Handy–Bessis bounds for the well x⁸ + 2x⁶ + 0.1x⁴ + 6x²

A particle on the whole line has H = p² + V, with V = x⁸ + 2x⁶ + 0.1x⁴ + 6x² and ħ = 2m = 1. Bound the lowest level, E₀.

Bounds, including derived ones, are rounded outwards (lower ones down, upper ones up). Widths come from the printed numbers.

The lowest state has no node, so μₜ = ∫xᵗψ dx are the moments of a positive measure. For a test function h, (H − E)h = R with
  R = −h″ + (x⁸ + 2x⁶ + 0.1x⁴ + 6x² − E)h.
At E = E₀, ∫Rψ dx = 0. Taking h = xᵗ for even t gives
  μₜ₊₈ + 2μₜ₊₆ + 0.1μₜ₊₄ + 6μₜ₊₂ − Eμₜ − t(t − 1)μₜ₋₂ = 0
With μ₀ = 1, in terms of E, μ₂, μ₄ and μ₆,
  μ₈ = E − 6μ₂ − 0.1μ₄ − 2μ₆
  μ₁₀ = 2 − 2E + 12μ₂ + Eμ₂ − 5.8μ₄ + 3.9μ₆
  μ₁₂ = −4 + 3.9E − 11.4μ₂ − 2Eμ₂ + 11.61μ₄ + Eμ₄ − 13.6μ₆
  μ₁₄ = 7.8 − 13.6E + 57.6μ₂ + 3.9Eμ₂ + 7.96μ₄ − 2Eμ₄ + 38.81μ₆ + Eμ₆
  μ₁₆ = −27.2 + 38.81E + E² − 186.06μ₂ − 19.6Eμ₂ + 17.719μ₄ + 3.8Eμ₄ − 43.66μ₆ − 4Eμ₆

Their Hankel matrix must be positive. For instance,
  μ₄μ₈ − μ₆² = Eμ₄ − 6μ₂μ₄ − 0.1μ₄² − 2μ₄μ₆ − μ₆² ≥ 0
  μ₆μ₁₀ − μ₈² = −E² + 12Eμ₂ + 0.2Eμ₄ + 2μ₆ + 2Eμ₆ − 36μ₂² − 1.2μ₂μ₄ − 12μ₂μ₆ + Eμ₂μ₆ − 0.01μ₄² − 6.2μ₄μ₆ − 0.1μ₆² ≥ 0
Where that fails, some h has R > 0, which the integral above forbids at E₀. At E = 1.8,
  h = x⁴ − 3x² + 3
  h″ = 12x² − 6
  R = x¹² − x¹⁰ − 2.9x⁸ + 11.7x⁶ − 19.5x⁴ + 11.4x² + 0.6
R is positive, with minimum 0.60 at x = 0. As h > 0 too, the local energy E + R/h exceeds E, and E₀ > 1.8 (Barta).
At E = 3,
  h = x⁶ − 5x⁴ + 10x² − 7.1
  h″ = 30x⁴ − 60x² + 20
  R = x¹⁴ − 3x¹² + 0.1x¹⁰ + 18.4x⁸ − 46.2x⁶ + 44.29x⁴ − 12.6x² + 1.3
R is positive, with minimum 0.21 at x ≈ ±0.443. Here h changes sign at x ≈ ±1.22. Kept only where h < 0, so that hR < 0, the test function is a trial state of energy below E, so E₀ < 3.
The table has the best bounds found as more moments are used, each with an exactly checked h. Diagonalization guides the search for E. The interval's width is relative to the first excitation energy, E₁ − E₀ ≈ 6.01.

moments up to | largest parity block | E₀ | width | seconds
x⁸ | 3 | ≥ −0.1 | — | 0.02
x¹⁰ | 3 | ≥ −0.1 | — | 0.03
x¹² | 4 | ≥ 2.0 | — | 0.03
x¹⁴ | 4 | [2.0, 2.91] | 0.15 | 0.03
x¹⁶ | 5 | [2.62, 2.91] | 0.048 | 0.04
x²⁰ | 6 | [2.681, 2.716] | 0.0058 | 0.05
x²⁴ | 7 | [2.68792, 2.68884] | 1.5×10⁻⁴ | 0.06
x²⁸ | 8 | [2.68835, 2.68848] | 2.2×10⁻⁵ | 0.07
x³² | 9 | [2.688407, 2.688426] | 3.2×10⁻⁶ | 0.09
x⁴⁰ | 11 | [2.68841239, 2.68841285] | 7.7×10⁻⁸ | 0.1

Any positive factor may multiply both the measure and the test function, which changes the recursion. With moments up to x¹⁶, and factors scaled to the diagonalized state's size:

factor | E₀ | width
exp(−0.6x²) | [2.665, 2.729] | 0.011
exp(−1.5x²) | [2.673, 2.711] | 0.0063
exp(−4x²) | [2.650, 2.93] | 0.047
exp(−0.7x⁴) | [2.58, 3.02] | 0.073
exp(−2x⁴) | ≤ 3.5 | —
exp(−4x⁴) | ≤ 3.9 | —

With the factor exp(−1.5x²),
  R = −h″ + 6xh′ + (x⁸ + 2x⁶ + 0.1x⁴ − 3x² + 3 − E)h
  μₜ₊₈ + 2μₜ₊₆ + 0.1μₜ₊₄ − 3μₜ₊₂ + [3(2t + 1) − E]μₜ − t(t − 1)μₜ₋₂ = 0
At E = 2.54,
  h = x⁶ − 20x⁴ + 100x² + 460
  h′ = 6x⁵ − 80x³ + 200x
  h″ = 30x⁴ − 240x² + 200
  R = x¹⁴ − 18x¹² + 60.1x¹⁰ + 655x⁸ + 1026.46x⁶ − 773.2x⁴ + 106x² + 11.6
R is positive, with minimum 6.9 at x ≈ ±0.554. Also h > 0, so E₀ > 2.54.
At E = 2.86,
  h = x⁴ − 0.6x² − 4
  h′ = 4x³ − 1.2x
  h″ = 12x² − 1.2
  R = x¹² + 1.4x¹⁰ − 5.1x⁸ − 11.06x⁶ + 25.54x⁴ − 7.284x² + 0.64
R is positive, with minimum 0.080 at x ≈ ±0.401. Here h changes sign at x ≈ ±1.52, so E₀ < 2.86.

moments up to | E₀ with this factor | width | seconds
x⁸ | ≥ 1.7 | — | 0.02
x¹⁰ | [2.51, 3.8] | 0.21 | 0.03
x¹² | [2.51, 2.81] | 0.050 | 0.03
x¹⁴ | [2.58, 2.711] | 0.022 | 0.04
x¹⁶ | [2.673, 2.711] | 0.0063 | 0.04
x²⁰ | [2.6857, 2.6901] | 7.3×10⁻⁴ | 0.04
x²⁴ | [2.68824, 2.68877] | 8.8×10⁻⁵ | 0.06
x²⁸ | [2.68836, 2.688429] | 1.1×10⁻⁵ | 0.07
x³² | [2.6884109, 2.688420] | 1.5×10⁻⁶ | 0.08
x⁴⁰ | [2.68841245, 2.68841261] | 2.7×10⁻⁸ | 0.1

Perturbation theory about the oscillator 9x², whose lowest state is exp(−1.5x²), multiplies that state by 1 + h₁ + h₂ + …, with
  h₁ = (587x² − 493x⁴ − 380x⁶ − 90x⁸)/4320
  h₂ = (144416384x² + 151652333x⁴ + 86939398x⁶ + 69832287x⁸ + 50792868x¹⁰ + 22399020x¹² + 5086800x¹⁴ + 510300x¹⁶)/2351462400
Its partial sums, of the terms as rounded, compare with the best bounds on E₀ as follows.

order | energy term | sum | (sum − nearer bound)/(E₁ − E₀)
0 and 1 | 5893/2160 ≈ 2.7282 | 2.7282 | 0.0066
2 | ≈ −0.1228 | 2.6054 | −0.014
3 | ≈ 0.5436 | 3.1490 | 0.077
4 | ≈ −5.5769 | −2.4279 | −0.85
5 | ≈ 109.4744 | 107.0465 | 17

Let E* be the lowest level for odd states. With test functions x exp(−1.5x²) h,
  R = −h″ + (6x − 2x⁻¹)h′ + (x⁸ + 2x⁶ + 0.1x⁴ − 3x² + 9 − E)h
  μₜ₊₈ + 2μₜ₊₆ + 0.1μₜ₊₄ − 3μₜ₊₂ + [3(2t + 3) − E]μₜ − t(t + 1)μₜ₋₂ = 0
  μ₈ = −9 + E + 3μ₂ − 0.1μ₄ − 2μ₆
  μ₁₀ = 24 − 2E − 27μ₂ + Eμ₂ + 3.2μ₄ + 3.9μ₆
  μ₁₂ = −47.1 + 3.9E + 73.7μ₂ − 2Eμ₂ − 39.39μ₄ + Eμ₄ − 4.6μ₆
At E = 8.67,
  h = x⁸ − 3x⁶ − 2x⁴ + x² + 24
  h′ = 8x⁷ − 18x⁵ − 8x³ + 2x
  h″ = 56x⁶ − 90x⁴ − 24x² + 2
  R = x¹⁶ − x¹⁴ − 7.9x¹² − 6.3x¹⁰ + 83.13x⁸ − 126.89x⁶ + 76.74x⁴ − 19.67x² + 1.92
R is positive, with minimum 0.13 at x ≈ ±0.503. Also h > 0, so E* > 8.67.
At E = 8.9,
  h = x⁴ − 0.3x² − 4.4
  h′ = 4x³ − 0.6x
  h″ = 12x² − 0.6
  R = x¹² + 1.7x¹⁰ − 4.9x⁸ − 11.83x⁶ + 24.56x⁴ − 10.43x² + 1.36
R is positive, with minimum 0.078 at x ≈ ±0.523. Here h changes sign at x ≈ ±1.50, so E* < 8.9.
Moments up to x⁴⁰ put E* in [8.70298830, 8.7029891], and E* − E₀ in [6.01457569, 6.01457665].